Bose–Hubbard model on the simple cubic lattice at fixed chemical potential: moment bootstrap

Each site of the infinite simple cubic lattice holds any number of bosons, n = b†b. A site has 6 neighbours.
H = −Σ_⟨ij⟩ (b_i†b_j + h.c.) + 6 Σ n_i(n_i − 1) − Σ n_i.
Bound e, the lowest energy per site over all particle numbers.

Bounds and proved ranges are rounded outwards (lower ends down, upper ends up). Gaps come from the rounded bounds.

For a first lower bound, dropping (b_i − b_j)†(b_i − b_j) ≥ 0 from every bond leaves 6n(n − 1) − 7n on each site. For n = 0, 1, 2, … this convex function starts 0, −7, −2, 15, so e ≥ −7.

Trial states give the upper bounds −3.358 from a mean-field product with ⟨n⟩ = 0.87 and |⟨b⟩| = 0.84; −3.385 from a product of clusters of 4 sites.

The bootstrap works with the moments of a large periodic lattice's ground state, which stays a ground state when averaged over the space group, complex conjugation and the global phase. Let 1 be a neighbour of site 0, and average over the choices. Then
e = −⟨n⟩ + 6⟨b†²b²⟩ − 6⟨b₀†b₁⟩.
Minimizing this under constraints that the ground state obeys gives a lower bound. For any operators O, the matrix ⟨O†O′⟩ is positive (positivity), and ⟨[H, O]⟩ = 0 (stationarity). As no O can lower the energy, the matrix G(O, O′) = ½⟨O†[H, O′] + O′†[H, O]⟩ is positive too (stability). For example,
G(b, b) = ⟨n⟩ − 12⟨b†²b²⟩ + 6⟨b₀†b₁⟩
G(b†, b†) = −1 + 23⟨n⟩ + 12⟨b†²b²⟩ − 6⟨b₀†b₁⟩
G(n, n) = 6⟨b₀†b₁⟩
G(b², b²) = −10⟨b†²b²⟩ − 24⟨b†³b³⟩ + 12⟨b₀†²b₀b₁⟩
G(b†b², b†b²) = −11⟨b†²b²⟩ − 35⟨b†³b³⟩ − 12⟨b†⁴b⁴⟩ + 12⟨b₀†²b₀b₁⟩ + 6⟨b₀†³b₀²b₁⟩
G(b†², b†²) = 20 + 184⟨n⟩ + 154⟨b†²b²⟩ + 24⟨b†³b³⟩ − 24⟨b₀†b₁⟩ − 12⟨b₀†²b₀b₁⟩
G(b, b†b²) = −11⟨b†²b²⟩ − 12⟨b†³b³⟩ + 6⟨b₀†²b₀b₁⟩

The first rung is positivity for the operators 1, b₀², b₀³, and b, b† and n on site 0 and its 6 neighbours. Later rungs add stationarity and stability, which grow with the moments in use, and these groups of operators with their adjoints (not counting any that the first rung has):
hops (12 operators): b_i†b_j, n_j on bonds at site 0
far (36 operators): b within two steps
cubics (62 operators): b_i, n_i b_i, n_i b_j, b_i†b_j² on the hops' bonds
pairs (25 operators): b_i², b_i b_j there
quartics (37 operators): b_i†²b_i², b_i†²b_i b_j, n_i n_j there
integers: ⟨O†(n₀ − m)(n₀ − m − 1)O′⟩ is positive, for m = 0…3 and O of degree 2 or less
Each dual certificate is checked in interval arithmetic. Its residual is controlled by a priori bounds ⟨b†ᵏbᵏ⟩ ≤ 1.6, 0.93, 0.77, 0.71, … for k = 1, 2, …, which follow from G(bᵏ, bᵏ) ≥ 0.

Each row keeps the earlier constraints. Where there was a choice, the first column shows the gap that each candidate would leave, and the best was taken. Gaps to −3.385 are relative to the size of the best trial state's hopping energy, which is 4.23.
gap if added | added | moments | largest matrix | e ≥ | gap | seconds (other candidates excluded)
– | first rung | 9 | 8 | −7.042 | 86% | 0.02
– | stationarity and stability | 15 | 8 | −7.042 | 86% | 0.02
hops 19%, far 86%, cubics 17%, pairs 86%, quartics 75%, integers 85% | cubics | 57 | 38 | −4.096 | 17% | 0.08
hops 12%, far 15%, pairs 15%, quartics 12%, integers 13% | hops | 81 | 38 | −3.875 | 12% | 0.09
far 11%, pairs 11%, quartics 8.8%, integers 9.9% | quartics | 355 | 57 | −3.757 | 8.8% | 0.7
far 6.8%, pairs 8.6%, integers 8.5% | far | 495 | 57 | −3.673 | 6.8% | 1
pairs 6.6%, integers 6.4% | integers | 495 | 57 | −3.654 | 6.4% | 2
– | pairs | 495 | 57 | −3.651 | 6.3% | 2
The last rung has 46 stationarity equations. Its gap is 15% without stability, 9.9%* without quartics, 8.9% without cubics, 8.6% without hops, 8.4% without far, 6.6% without integers, 6.4% without pairs and still 6.3% without stationarity. An asterisk means that the solver stalled short of the optimum, and the entry is the best that was certified with those constraints or some of them.

Some optimal moments of the first and last rungs follow. They are uncertified, and quantities at an optimum use their unrounded values. Extremizing a moment on the last rung, with the energy held below the best trial state's, proves a range for it. A dash marks a first-rung moment that isn't in e.
moment | first rung | last rung | proved range
⟨n⟩ | 1.08 | 0.89 | 0.80 to 0.99
⟨b†²b²⟩ | 0.09 | 0.26 | 0.18 to 0.34
⟨b₀†b₁⟩ | 1.08 | 0.72 | 0.60 to 0.78
⟨n₀n₁⟩ | – | 0.75 | 0.58 to 0.94
⟨b†³b³⟩ | – | 0.036 | 0.014 to 0.057
At the last optimum, G(b, b†b²)² ≤ G(b, b) G(b†b², b†b²) reads 0.951² ≤ 2.06 × 1.09. The density is strictly between 0 and 1, which excludes a Mott insulator of integer filling. In all, −3.651 ≤ e ≤ −3.385. Fitted to the last rung's moments, the operator A ≈ b₀ + 1.1n₀b₀ − 0.24 Σ_j b_j + 0.024n₀ Σ_j b_j − 0.083 Σ_j n_j b_j has ⟨A†A⟩ = 0.0032 before rounding, against 0.89 for its first term alone, so its square is a nearly tight constraint.

With stationarity, stability, cubics, hops and quartics added, at other chemical potentials:
coefficient of Σ n | e ≥ | trial state's e | ⟨n⟩
5 | −0.160 | −0.083 | 0.08 to 0.30
2 | −1.47 | −1.20 | 0.42 to 0.75
−4 | −6.83 | −6.40 | 0.97 to 1.30
−7 | −10.69 | −10.21 | 1.23 to 1.56